Weighted clusters for the spin-1/2 XXZ model on the hyperkagome lattice, J = −1, Δ = −2

Spins 1/2 sit on the infinite hyperkagome lattice (corner-sharing triangles in three dimensions). Its 3D cell has six sites (A1 to A6), and A4(0,1,0) is A4 shifted by (0,1,0) cells. Each cell's twelve bonds are equivalent, with J = −1: A1–A2, A1–A3, A1–A4, A1–A5, A2–A4(0,1,0), A2–A5, A2–A6(1,1,0), A3–A4, A3–A5(0,0,1), A3–A6, A4–A6(1,0,0), A5–A6(0,0,−1).
H = Σ J (SˣᵢSˣⱼ + SʸᵢSʸⱼ + Δ SᶻᵢSᶻⱼ) counts each bond once, with Δ = −2 and ħ = 1. Bound the ground-state energy per site, e.

Bounds are rounded outwards (lower ones down, upper ones up). Unless stated otherwise, gaps and percentages come from the printed numbers.

Let t be the mean of ⟨SˣSˣ + SʸSʸ⟩ over the bonds and z that of ⟨SᶻSᶻ⟩ over the bonds. Then e = −2t + 4z. One bond splits by its total Sᶻ, with levels −1, 0, 0.5. Term by term, e ≥ −2 × 1 = −2.0000.

Any state bounds e from above. These repeat a unit along the given cell vectors, perhaps with commuting or disjoint gates on top, so that interval arithmetic can evaluate them on the infinite lattice.
optimized unit | repeated by | e ≤
six unentangled spins | (1,0,0) (0,1,0) (0,0,1) | −0.5 + 10⁻⁶
six spins with 12 commuting gates exp(−iθSᶻSᶻ), one a bond, in local axes | (1,0,0) (0,1,0) (0,0,1) | −0.7538
one 13-site and one 11-site cluster | (1,2,1) (1,0,1) (1,0,−1) | −0.6952
one 13-site and one 11-site cluster joined by four 4-site and one 3-site gate | (1,2,1) (1,0,1) (1,0,−1) | −0.7743

For Anderson's cluster bound, spread one cell's total couplings, −12 for t and 24 for z, over the matching terms in a cluster, to make an operator W. Averaged over its symmetry copies, ⟨W⟩ = 6e in the ground state, so e ≥ λ/6 for its lowest eigenvalue λ. The weights can be tuned, and other terms added with weights that cancel over equivalent places, since neither changes that average. These are six of 46 clusters tried with tuned weights, each the best trade-off of bound and simplicity in its size range, except V, picked as a weaker contrast:
I, A1 with its four neighbours: A1, A2, A3, A4, A5
II, a triangle with four of its six neighbours: A1, A2, A5, A3, A3(0,0,−1), A4, A6(0,0,−1)
III, a triangle with its six neighbours: A1, A2, A5, A3, A4, A3(0,0,−1), A4(0,1,0), A6(0,0,−1), A6(1,1,0)
IV, A1 with its four neighbours and seven further sites: A1, A2, A5, A3, A4, A6(0,0,−1), A3(0,0,−1), A6, A5(0,0,1), A6(1,0,0), A2(0,−1,0), A6(1,1,0)
V, a decagon with two of its ten neighbours: A1, A2, A4(0,1,0), A3(0,1,0), A6(0,1,0), A2(−1,0,0), A1(−1,0,0), A4(−1,0,0), A6, A3, A4, A4(−1,1,0)
VI, A1 with its four neighbours and eight further sites: A1, A2, A3, A4, A5, A6, A6(1,0,0), A6(0,0,−1), A6(1,1,0), A2(0,−1,0), A3(0,0,−1), A4(0,1,0), A5(0,0,1)

The table has certified lower bounds on e, with the number of free weights in brackets. The gap is from a row's best bound to the best trial state's energy, relative to that energy's magnitude, 0.7743.
cluster | sites | bonds | equal weights | tuned weights | added pair terms | added four-site terms | gap | seconds
I | 5 | 6 | −0.9441 | −0.8669 (2) | none free | none free | 12% | 0.1
II | 7 | 9 | −0.9188 | −0.8425 (8) | −0.8371 (12) | −0.8336 (45) | 7.7% | 0.4
III | 9 | 12 | −0.9069 | −0.8265 (4) | none free | −0.8242 (15) | 6.4% | 0.6
IV | 12 | 16 | −0.9186 | −0.8189 (30) | −0.8093 (108) | not run | 4.5% | 79
V | 12 | 14 | −1.0560 | −0.9023 (6) | −0.8912 (12) | not run | 15% | 2
VI | 13 | 18 | −0.8927 | −0.8113 (8) | −0.8065 (24) | not run | 4.2% | 4
On VI, tuned weights close 69% of the gap from −0.8927 and added pair terms 4.1%. The 9 sites of III beat the 12 of V by 0.067.

Number the sites of VI from 1 to 13. Each row's terms share its weight evenly.
for | terms | equal weight | mean in a ground state of that W | tuned weight
t | 1–2, 1–3, 1–4, 1–5 | −8/3 | 0.256 | −6.97
t | 2–5, 3–4 | −4/3 | 0.284 | −2.12
t | 2–9, 3–6, 4–7, 5–8 | −8/3 | 0.253 | −1.85
t | 2–12, 3–13, 4–10, 5–11 | −8/3 | 0.253 | −1.85
t | 6–13, 7–10, 8–11, 9–12 | −8/3 | 0.410 | 0.79
z | 1–2, 1–3, 1–4, 1–5 | 16/3 | −0.063 | 8.09
z | 2–5, 3–4 | 8/3 | −0.077 | 3.22
z | 2–9, 3–6, 4–7, 5–8 | 16/3 | −0.043 | 4.72
z | 2–12, 3–13, 4–10, 5–11 | 16/3 | −0.043 | 4.72
z | 6–13, 7–10, 8–11, 9–12 | 16/3 | −0.160 | 3.25
Equal weights let z be −0.160 on 6–13 but −0.043 on the equivalent 2–9. Tuning gives these two terms the weights 0.81 and 1.2, and both means become −0.069 in a mixture of the tuned W's lowest states. For total Sᶻ = 1/2, 3/2, 5/2, 7/2, 9/2, W's lowest levels are −4.8675, −4.7560, −4.5127, −3.7548, −2.3972, and no other sector goes below the least of them. With these rounded weights, interval Cholesky factorization proves W ≥ −4.8676, so e ≥ −0.8113.

That optimum still tells apart operators that the lattice makes equivalent. Added terms equalize the sets (a), (b) and (c) in turn, each the best of up to four tried, using four of the 16 further free weights.
set | added terms | mean just before its turn | weight
(a) | SˣSˣ + SʸSʸ on 2–7, 3–8, 4–9, 5–6 | 0.169 | −0.27
(a) | SˣSˣ + SʸSʸ on 2–13, 3–12, 4–11, 5–10 | 0.169 | −0.27
(a) | SˣSˣ + SʸSʸ on 6–10, 7–13, 8–12, 9–11 | 0.225 | 0.54
(b) | SˣSˣ + SʸSʸ on 2–10, 3–11, 4–12, 5–13 | 0.172 | −0.27
(b) | SˣSˣ + SʸSʸ on 6–7, 8–9 | 0.267 | 0.27
(c) | SˣSˣ + SʸSʸ on 2–6, 3–9, 4–8, 5–7 | 0.168 | −0.27
(c) | SˣSˣ + SʸSʸ on 10–13, 11–12 | 0.275 | 0.27
The ten earlier weights are now −6.37, −2.7, −1.75, −1.76, 0.58, 7.56, 3.1, 5.34, 5.33, 2.67. With this rounding, W ≥ −4.8408, so e ≥ −0.8068, a gain of 0.0045. With unrounded weights, the three steps bring 5%, 47% and 48% of the gain. The table's −0.8065 comes from a separate certificate, with all 24 free weights tuned to seven decimals.

The best lower bound is the table's entry for VI with added pair terms, whose certificate isn't printed. So −0.8065 ≤ e ≤ −0.7743, which is 0.2743 to 0.3065 below the unentangled state's −0.5. Diagonalizing 12 sites with periods (1,1,0) (1,0,1) (0,1,1) gives an uncertified −0.8137, which the lower bound rules out for the infinite lattice.
uncertified mean | optimum of cluster VI | best trial state | difference × coefficient in e
t | 0.2667 | 0.2564 | 0.0206
z | −0.0683 | −0.0654 | 0.0116
The last column adds up to 0.0322, which is cluster VI's gap.

Retuning cluster IV, without added terms, at other values of Δ gives these bounds, beside its uncertified means:
Δ | e ≥ | t | z
−3.5 | −1.0383 | 0.25 | −0.08
−3 | −0.9633 | 0.26 | −0.07
−2.5 | −0.8900 | 0.26 | −0.07
−1.5 | −0.7507 | 0.28 | −0.07
−1 | −0.6862 | 0.28 | −0.06
0 | −0.5739 | 0.29 | −0.05
Used as a trial state at another Δ, the original ground state has energy e + (−2z)(Δ + 2), which can't be below that row's bound. Since e ≤ −0.7743, Δ = 0 gives z ≤ (−0.5739 + 0.7743)/(−4) ≤ −0.050 and Δ = −3.5 gives z ≥ (−1.0383 + 0.7743)/3 ≥ −0.088.